Band bottom of a hexagonal array of antidots with plane group p6

A particle in the infinite continuum has H = −∇²/(4π²) + V. The cell is spanned by two unit vectors 120° apart. With centres in fractional coordinates, V = 30 in discs of radius 0.12 centred at (0.15, 1/2), (0.35, 0.85), (1/2, 0.35), (1/2, 0.65), (0.65, 0.15) and (0.85, 1/2); and V = 0 elsewhere. Bound its least energy E₀.

Bounds are rounded outwards (lower ones down, upper ones up), and each term in a sum's upper bound is rounded up. Percentage widths come from the printed numbers.

The discs fill f = 6×π×0.12²/(√3/2) ≈ 0.3134245 of the cell. So ⟨V⟩ ≈ 9.4027, its variance is σ² ≈ 193.67, and 0 ≤ E₀ ≤ 9.41. Wave vectors are listed in the reciprocal basis, so exp(2πi G·r) is periodic for integers G = (h, j), and |G|² = (4/3)[h² + hj + j²]. The ground state is periodic, and every wave but the constant has kinetic energy t = |G|² ≥ 4/3. Temple's bound fails, since 4/3 doesn't exceed ⟨V⟩. Capping all those t at 4/3 lowers H to 4/3 + V minus 4/3 times the projector on the constant. So E is a lower bound if 4/3 + V − E is positive, with harmonic mean at least 4/3. At E = 0.4 that mean is 1/(0.3134245/(4/3 + 29.6) + 0.6865755/(4/3 − 0.4)) ≈ 1.341.

The Fourier coefficients are V(G) = V f F S, where F = 2J₁(x)/x at x = 2π|G| × radius, and S is the mean of exp(−2πi G·r) over the centres. Let w sum |V(G)|² over a set of equivalent G, so that by Parseval the w total σ². Off the constant, H ≥ t, so by the Schur complement any E below 4/3 with Σ w/(t − E) ≤ ⟨V⟩ − E is a lower bound. Try E = −5.6, with F and w calculated from unrounded values:

G | count | t | x | F | S | w | w/(t + 5.6) ≤
(1, 0) | 6 | 4/3 | 0.87 | 0.908 | −0.333 | 48.616 | 7.012
(1, 1) | 6 | 4 | 1.51 | 0.741 | 0.103 | 3.094 | 0.323
(2, 0) | 6 | 16/3 | 1.74 | 0.666 | 0.127 | 3.81 | 0.349
(1, 2) | 6 | 28/3 | 2.30 | 0.468 | 0.616 | 44.12 | 2.955
(2, 1) | 6 | 28/3 | 2.30 | 0.468 | −0.410 | 19.54 | 1.309
(3, 0) | 6 | 12 | 2.61 | 0.358 | −0.333 | 7.553 | 0.430
(2, 2) | 6 | 16 | 3.02 | 0.221 | −0.476 | 5.86 | 0.272
(1, 3) | 6 | 52/3 | 3.14 | 0.182 | −0.243 | 1.04 | 0.046
(3, 1) | 6 | 52/3 | 3.14 | 0.182 | 0.783 | 10.76 | 0.470

The remaining 49.28, or 25% of σ², has t ≥ 64/3 and adds at most 1.830. The total, 14.996, is under ⟨V⟩ − E ≥ 15.002, so E₀ ≥ −5.6, which is worse than 0.4, and even than min V.

Now keep all waves below t = Λ, and write [g] for a function's matrix in them. Schur's bound subtracts ([V²] − [V]²)/(Λ − E) from [V]. Capping the kinetic energy at Λ replaces [V] by [1/(Λ + V − E)]⁻¹ − Λ + E, since a positive g is at least [1/g]⁻¹. Either way, E is a lower bound if t plus that matrix has no eigenvalue below E.

waves | Λ | Ritz (upper) | Schur | capped | width/(⟨V⟩ − E₀) | time
1 | 4/3 | 9.41 | −9.13 | 0.40 | 106% | 5 ms
7 | 4 | 1.29 | −6.70 | 0.70 | 7.0% | 4 ms
19 | 28/3 | 1.10 | −2.81 | 0.84 | 3.1% | 5 ms
73 | 28 | 0.954 | 0.843 | 0.903 | 0.60% | 12 ms
199 | 76 | 0.937 | 0.920 | 0.924 | 0.15% | 56 ms
595 | 676/3 | 0.9334 | 0.9303 | 0.9305 | 0.034% | 0.9 s

So 0.9305 ≤ E₀ ≤ 0.9334. From 73 waves on, the width falls about as Λ^−1.4. The Ritz state has kinetic energy 0.84, and 0.32% of its weight in the discs, which fill 31%.

Second-order perturbation theory has Σw/t ≈ 36.462 + 0.774 + 0.714 + 4.727 + 2.094 + 0.629 + 0.366 + 0.060 + 0.621, plus at most 2.310. Its energy, in [−39.36, −37.04], is provably too low.

At other strengths:

V scaled by | ⟨V⟩ | capped, one wave | E₀ from 199 waves
−1 | −9.40 | −29.10 | [−23.92, −23.73]
0.25 | 2.35 | 0.37 | [0.749, 0.754]
1 | 9.40 | 0.40 | [0.924, 0.937]
4 | 37.61 | 0.41 | [1.006, 1.049]